Order of two Bloch levels at L in a hexagonal lattice with space group P6/m

A particle in the infinite continuum has H = −∇² + V, with

V = −1.5 C₁ − 0.5 C₂
C₁ = [cos x + cos y + cos(x − y)] cos z
C₂ = cos(3x − y) + cos(2x − 3y) + cos(x + 2y)

The coordinates are the phases bᵢ·r of the cell's reciprocal basis, so ∇² = ∂x² + ∂x∂y + ∂y² + 0.5∂z², with energies in units of ħ²b₁²/2m. Reciprocal vectors G = (h, j, l) have integer entries, and |G|² = h² + hj + j² + 0.5l².

At Bloch vector k = (1/2, 0, 1/2), sector A is odd under (x, y, z) → (x, y, −z) and (−x, −y, −z). Sector B is odd under (−x, −y, z) and (−x, −y, −z). Bound their lowest levels, E_A and E_B, and Δ = E_B − E_A.

Bounds are rounded outwards (lower ones down, upper ones up), and each term in a sum's upper bound is rounded up. Percentages, and bounds on Δ for this V, come from the printed numbers.

Term by term, V ≥ v = −(1.5×3 + 0.5×3) = −6.

Sector A has symmetrized waves of kinetic energy 0.375, 0.875, 1.375, …, of which 16 are needed.

function | kinetic energy t | mean square
f₁ = cos(x/2) sin(z/2) | 0.375 | 1/4
f₂ = cos(x/2 − y) sin(z/2) | 0.875 | 1/4
f₃ = cos(x/2) sin(3z/2) | 1.375 | 1/4
f₄ = cos(3x/2 − y) sin(z/2) | 1.875 | 1/4
f₅ = cos(x/2 + y) sin(z/2) | 1.875 | 1/4
f₆ = cos(x/2 − y) sin(3z/2) | 1.875 | 1/4
f₇ = cos(3x/2) sin(z/2) | 2.375 | 1/4
f₈ = cos(3x/2 − y) sin(3z/2) | 2.875 | 1/4
f₉ = cos(x/2 + y) sin(3z/2) | 2.875 | 1/4
f₁₀ = cos(3x/2) sin(3z/2) | 3.375 | 1/4
f₁₁ = cos(5x/2 − y) sin(z/2) | 4.875 | 1/4
f₁₂ = cos(x/2 + 2y) sin(z/2) | 5.375 | 1/4
f₁₃ = cos(3x/2 − 3y) sin(z/2) | 6.875 | 1/4
f₁₄ = cos(5x/2 − 3y) sin(z/2) | 7.875 | 1/4
f₁₅ = cos(3x/2 + 2y) sin(z/2) | 9.375 | 1/4
f₁₆ = cos(7x/2 − y) sin(z/2) | 9.875 | 1/4

C₁f₁ = −(1/4) f₁ − (1/2) f₂ + (1/4) f₃ − (1/4) f₄ − (1/4) f₅ + (1/2) f₆ − (1/4) f₇ + (1/4) f₈ + (1/4) f₉ + (1/4) f₁₀
C₂f₁ = (1/2) f₁₁ + (1/2) f₁₂ + (1/2) f₁₃ + (1/2) f₁₄ + (1/2) f₁₅ + (1/2) f₁₆
Vf₁ = 0.375 f₁ + 0.75 f₂ − 0.375 f₃ + 0.375 f₄ + 0.375 f₅ − 0.75 f₆ + 0.375 f₇ − 0.375 f₈ − 0.375 f₉ − 0.375 f₁₀ − 0.25 f₁₁ − 0.25 f₁₂ − 0.25 f₁₃ − 0.25 f₁₄ − 0.25 f₁₅ − 0.25 f₁₆

So f₁ has energy θ = 0.375 + 0.375 = 0.75, and squared couplings (after normalization) w₂ = 0.75² = 0.5625, w₃ = 0.375² = 0.140625, w₄ = 0.375² = 0.140625, w₅ = 0.375² = 0.140625, w₆ = 0.75² = 0.5625, w₇ = 0.375² = 0.140625, w₈ = 0.375² = 0.140625, w₉ = 0.375² = 0.140625, w₁₀ = 0.375² = 0.140625, w₁₁ = 0.25² = 0.0625, w₁₂ = 0.25² = 0.0625, w₁₃ = 0.25² = 0.0625, w₁₄ = 0.25² = 0.0625, w₁₅ = 0.25² = 0.0625 and w₁₆ = 0.25² = 0.0625. W = V − v is nonnegative with mean 6.375 in f₁, so Cauchy–Schwarz gives W ≥ |Wf₁⟩⟨Wf₁|/⟨f₁, Wf₁⟩ (Aronszajn). This rank-one term lifts the lowest level of −∇² + v from −5.625 to at least E, for any E between that and the next level, −5.125, at which Σ w/(t + v − E) ≤ 6.375²/(E + 5.625) − 6.375. At E = −5.14 the left side is 0.5625/0.015 + 0.140625/0.515 + 0.84375/1.015 + 0.140625/1.515 + 0.28125/2.015 + 0.140625/2.515 + 0.0625/4.015 + 0.0625/4.515 + 0.0625/6.015 + 0.0625/7.015 + 0.0625/8.515 + 0.0625/9.015 ≤ 37.500 + 0.274 + 0.832 + 0.093 + 0.140 + 0.056 + 0.016 + 0.014 + 0.011 + 0.009 + 0.008 + 0.007 = 38.960 and the right is at least 77.42, so E_A ≥ −5.14. V averages 0 in f₂, so f₁ + u f₂ has energy (0.75 + 1.5 u + 0.875 u²)/(1 + u²), and u = −0.92 gives E_A ≤ 0.06.

Sector B starts at t = 0.375, 0.875, 1.375, …, of which 14 are needed.

function | t | mean square
g₁ = sin(x/2) cos(z/2) | 0.375 | 1/4
g₂ = sin(x/2) cos(3z/2) | 1.375 | 1/4
g₃ = sin(3x/2 − y) cos(z/2) | 1.875 | 1/4
g₄ = sin(x/2 + y) cos(z/2) | 1.875 | 1/4
g₅ = sin(3x/2) cos(z/2) | 2.375 | 1/4
g₆ = sin(3x/2 − y) cos(3z/2) | 2.875 | 1/4
g₇ = sin(x/2 + y) cos(3z/2) | 2.875 | 1/4
g₈ = sin(3x/2) cos(3z/2) | 3.375 | 1/4
g₉ = sin(5x/2 − y) cos(z/2) | 4.875 | 1/4
g₁₀ = sin(x/2 + 2y) cos(z/2) | 5.375 | 1/4
g₁₁ = sin(3x/2 − 3y) cos(z/2) | 6.875 | 1/4
g₁₂ = sin(5x/2 − 3y) cos(z/2) | 7.875 | 1/4
g₁₃ = sin(3x/2 + 2y) cos(z/2) | 9.375 | 1/4
g₁₄ = sin(7x/2 − y) cos(z/2) | 9.875 | 1/4

C₁g₁ = −(1/4) g₁ − (1/4) g₂ + (1/4) g₃ + (1/4) g₄ + (1/4) g₅ + (1/4) g₆ + (1/4) g₇ + (1/4) g₈
C₂g₁ = −(1/2) g₉ − (1/2) g₁₀ − (1/2) g₁₁ + (1/2) g₁₂ + (1/2) g₁₃ + (1/2) g₁₄
Vg₁ = 0.375 g₁ + 0.375 g₂ − 0.375 g₃ − 0.375 g₄ − 0.375 g₅ − 0.375 g₆ − 0.375 g₇ − 0.375 g₈ + 0.25 g₉ + 0.25 g₁₀ + 0.25 g₁₁ − 0.25 g₁₂ − 0.25 g₁₃ − 0.25 g₁₄

Here θ = 0.375 + 0.375 = 0.75, and w₂ = 0.375² = 0.140625, w₃ = 0.375² = 0.140625, w₄ = 0.375² = 0.140625, w₅ = 0.375² = 0.140625, w₆ = 0.375² = 0.140625, w₇ = 0.375² = 0.140625, w₈ = 0.375² = 0.140625, w₉ = 0.25² = 0.0625, w₁₀ = 0.25² = 0.0625, w₁₁ = 0.25² = 0.0625, w₁₂ = 0.25² = 0.0625, w₁₃ = 0.25² = 0.0625 and w₁₄ = 0.25² = 0.0625. Now W has mean 6.375, and E = −5.13 lies between −5.625 and −5.125. The sum is 0.140625/0.505 + 0.28125/1.005 + 0.140625/1.505 + 0.28125/2.005 + 0.140625/2.505 + 0.0625/4.005 + 0.0625/4.505 + 0.0625/6.005 + 0.0625/7.005 + 0.0625/8.505 + 0.0625/9.005 ≤ 0.279 + 0.280 + 0.094 + 0.141 + 0.057 + 0.016 + 0.014 + 0.011 + 0.009 + 0.008 + 0.007 = 0.916, against 6.375²/0.495 − 6.375 ≥ 75.727, so E_B ≥ −5.13. V averages 0 in g₂, so g₁ + u g₂ has energy (0.75 + 0.75 u + 1.375 u²)/(1 + u²), and u = −0.47 gives E_B ≤ 0.58.

So far −5.19 ≤ Δ ≤ 5.72, which leaves the order open. Now let P project on a sector's n functions of least kinetic energy, listed above or not. Ritz's upper bound ignores the rest. Schur's lower bound keeps the couplings to them, but lowers V to −6 among them. Aronszajn's lowers W = V + 6 ≥ 0 to WP(PWP)⁻¹PW, and also bounds the second level, which Temple's inequality needs.

sector | n | Ritz (upper) | Schur | Aronszajn | Temple | (upper − best lower)/splitting | time
A | 1 | 0.75 | −5.25 | −5.14 | no bound | 1552% | 5 ms
A | 3 | 0.01 | −4.35 | −4.17 | no bound | 1101% | 5 ms
A | 7 | −0.17 | −3.31 | −3.18 | no bound | 793% | 6 ms
A | 16 | −0.25 | −1.63 | −1.39 | no bound | 300% | 7 ms
A | 41 | −0.286 | −0.344 | −0.336 | −4.156 | 13% | 19 ms
A | 91 | −0.3081 | −0.3099 | −0.3098 | −0.4535 | 0.45% | 32 ms
A | 196 | −0.309233 | −0.309293 | −0.309291 | −0.318570 | 0.015% | 0.1 s
B | 1 | 0.75 | −5.13 | −5.13 | no bound | 1549% | 4 ms
B | 3 | 0.58 | −4.25 | −4.15 | no bound | 1246% | 4 ms
B | 7 | 0.44 | −3.28 | −3.17 | no bound | 951% | 5 ms
B | 16 | 0.20 | −1.52 | −1.30 | no bound | 395% | 6 ms
B | 41 | 0.108 | 0.023 | 0.033 | −60.527 | 20% | 13 ms
B | 91 | 0.0759 | 0.0675 | 0.0680 | −0.9779 | 2.1% | 33 ms
B | 196 | 0.07039 | 0.07018 | 0.07019 | 0.02290 | 0.053% | 0.1 s

Hence 0.379423 ≤ Δ ≤ 0.379681, and A is lower. The table's percentages take the splitting as 0.379552. Among all the levels at this k (uncertified), E_A is band 3 and E_B is band 5.

First-order perturbation theory gives Δ = 0, missing the splitting. Second order gives 0.75 − 0.5625/0.5 − 0.140625/1 − 0.84375/1.5 − 0.140625/2 − 0.28125/2.5 − 0.140625/3 − 0.0625/4.5 − 0.0625/5 − 0.0625/6.5 − 0.0625/7.5 − 0.0625/9 − 0.0625/9.5 ≈ −1.3657 for A, which is provably too low, by about 278% of |Δ|. For B it gives 0.75 − 0.140625/1 − 0.28125/1.5 − 0.140625/2 − 0.28125/2.5 − 0.140625/3 − 0.0625/4.5 − 0.0625/5 − 0.0625/6.5 − 0.0625/7.5 − 0.0625/9 − 0.0625/9.5 ≈ 0.1343, which is provably too high, by about 17% of |Δ|.

With λV in place of V, the two unrounded second-order sums predict Δ ≈ 1.5 λ².

λ | predicted | certified Δ
−1 | 1.50 | [0.961, 0.962]
0.25 | 0.0938 | [0.0717, 0.0718]
0.5 | 0.375 | [0.207, 0.208]
1 | 1.50 | [0.379, 0.380]
2 | 6.00 | [1.09, 1.12]
4 | 24.0 | [1.84, 2.51]